One proton and three neutrons in the 0f7/2 shell with a Gaussian force: bounds on the lowest I = 3, T = 1 level

One proton and three neutrons occupy one j = 7/2 orbit, a finite basis of 16 states, as in the simplest model of ⁴⁴Sc on a ⁴⁰Ca core. In MeV,
H = −2 n₀ − 1.28 n₁ − 0.73 n₂ − 0.59 n₃ − 0.39 n₄ − 0.52 n₅ − 0.25 n₆ − 0.99 n₇,
where n_J counts the pairs of angular momentum J = 0, …, 7 (isospin 1 for even J, 0 for odd). The pair energies come, scaled and rounded, from an attraction ∝ exp(−r²/μ²) that is the same in all partial waves, with μ = 0.5 in units of the oscillator length. Bound E, the lowest of the five levels with total spin I = 3 and isospin T = 1.

Bounds are rounded outwards (lower ones down, upper ones up), and the certificate's collected terms down. Gaps and percentages come from the printed numbers.

⟨H⟩ depends only on the mean n_J ≥ 0, so minimizing it under any conditions that every state obeys bounds E from below. There are 4·3/2 = 6 pairs, so E ≥ 6·(−2) = −12. Written as a sum over pairs, T² fixes Y = n₀ + n₂ + n₄ + n₆ at T(T + 1)/2 + 3·4·2/8 = 4. Likewise I² fixes X = 2 n₁ + 6 n₂ + 12 n₃ + 20 n₄ + 30 n₅ + 42 n₆ + 56 n₇ at I(I + 1) + 4·2·j(j + 1) = 12 + 126 = 138. These sum rules give −8.90, at n₀ = 71/21, n₆ = 13/21 and n₇ = 2.

The square of the rank-k multipole operator (k = 2, …, 7) can't be negative. Recoupled into pairs, it is G_k = 4 + 2 Σ R_k(J) n_J ≥ 0, with R_k(J) = −8(−1)^J{7/2 7/2 J; 7/2 7/2 k} (a 6j symbol). The isovector one (k ≥ 1) is G′_k = 12 + 2 (Σ_(J even) − 3 Σ_(J odd)) R_k(J) n_J ≥ 0. The SO(5) quasi-spin Casimir gives n₀ = [(4 − v)(18 − v)/4 + t(t + 1) − 2]/8 at seniority v and reduced isospin t. State counting allows (v, t) = (2, 0) and (4, 1), with n₀ = 3/4 and 0, so n₀ ≤ 3/4.

Of these 14 inequalities the minimum violates five. Each step imposes the violated one that raises the bound most. Only the closest runners-up are named, and bounds come from the unrounded minima.
1. Imposing n₀ ≤ 3/4 gives E ≥ −5.77, at n₀ = 3/4, n₂ = 221/72, n₆ = 13/72 and n₇ = 2. In its place, G₇ (which was −2.8) would give −7.59, G₅ (which was −2.8) would give −7.86 and G₃ (which was −2.6) would give −8.08.
2. G′₁ = 12 − (126 n₀ − 354 n₁ + 102 n₂ − 234 n₃ + 46 n₄ − 18 n₅ − 42 n₆ + 294 n₇)/63 is −3.68 there. Imposing G′₁ ≥ 0 gives E ≥ −5.66, at n₀ = 3/4, n₁ ≈ 0.269, n₂ = 8/3, n₆ = 7/12 and n₇ ≈ 1.73. In its place, G₇ (which was −0.37) would give −5.72.
Now all 14 hold. For a certificate, subtract the conditions with rounded multipliers, collect terms, and give all 6 pairs the lowest coefficient:
H ≥ H − 1.19 (3/4 − n₀) − 0.03135 G′₁ − 0.7316 (Y − 4) − 0.01134 (X − 138)
≥ 3.222 − 1.479 n₀ − 1.479 n₁ − 1.479 n₂ − 0.843 n₃ − 1.326 n₄ − 0.870 n₅ − 1.479 n₆ − 1.479 n₇
≥ 3.222 − 6·1.479 ≥ −5.66.
Leaving out one group at a time, the linear program falls to −6.94 without seniority and to −5.72 without the G′_k, and can spare the even-rank G_k or the odd-rank G_k.

Trial states in this sector bound E from above. One of greatest G₂, with n_J ≈ 0.37, 0.41, 1.74, 0.45, 0.83, 0.15, 1.06, 0.99, gives E ≤ −4.43. The best I = 3, T = 1 vector in 33 determinants (30 ms), with n_J ≈ 0.58, 0.39, 1.19, 0.62, 1.11, 0.08, 1.12, 0.91, gives E ≤ −4.54. The best vector's excess of 1.12 MeV over −5.66 comes from the certificate's terms (multiplier times value in the unrounded state), led by 0.636·0.620 for n₃ (35%), 0.03135·9.15 for G′₁ (26%), 1.19·0.171 for (3/4 − n₀) (18%), 0.153·1.11 for n₄ (15%) and 0.609·0.0774 for n₅ (4%). The other 2% is rounding.

For O of the form a†a†a† (T1) or a†a†a (T2), the three-body terms of O†O + OO† ≥ 0 cancel, which leaves 37 matrix conditions on the n_J, of size ≤ 8. Step 2 violates five, above all T2 at rank 7/2 and isospin 1/2. That one implies −61 n₀ + 268 n₁ − 29 n₂ + 153 n₃ + 21 n₄ + 45 n₅ + 56 n₆ − 31 n₇ ≥ 0, where step 2 has −72, and this cut alone gives −5.58. With all 37, a minimum (uncertified) has n_J ≈ 0.75, 0.48, 2.34, 0.00, 0.00, 0.00, 0.91, 1.52.
conditions | E ≥ | gap | time
sum rules | −8.90 | 369% | <1 ms
linear program | −5.66 | 95% | 2 ms
+ T1 | −5.66 | 95% | 30 ms
+ T2 | −5.56 | 86% | 60 ms
Gaps to the upper bound are shares of the 1.18 MeV of binding below −3.36, the mean energy of all T = 1 states. So −5.56 ≤ E ≤ −4.54 MeV, with the lower bound from the T2 row, whose own certificate isn't printed.

Adding ⟨H⟩ ≤ −4.54 and extremizing each n_J encloses its mean in the true lowest state.
J | linear program | + T1, T2
0 | 0.00 to 0.75 | 0.00 to 0.75
1 | 0.00 to 1.69 | 0.00 to 1.32
2 | 0.00 to 3.55 | 0.01 to 3.23
3 | 0.00 to 1.25 | 0.00 to 1.25
4 | 0.00 to 3.48 | 0.00 to 3.08
5 | 0.00 to 1.51 | 0.00 to 1.43
6 | 0.00 to 2.38 | 0.00 to 2.15
7 | 0.13 to 1.74 | 0.27 to 1.56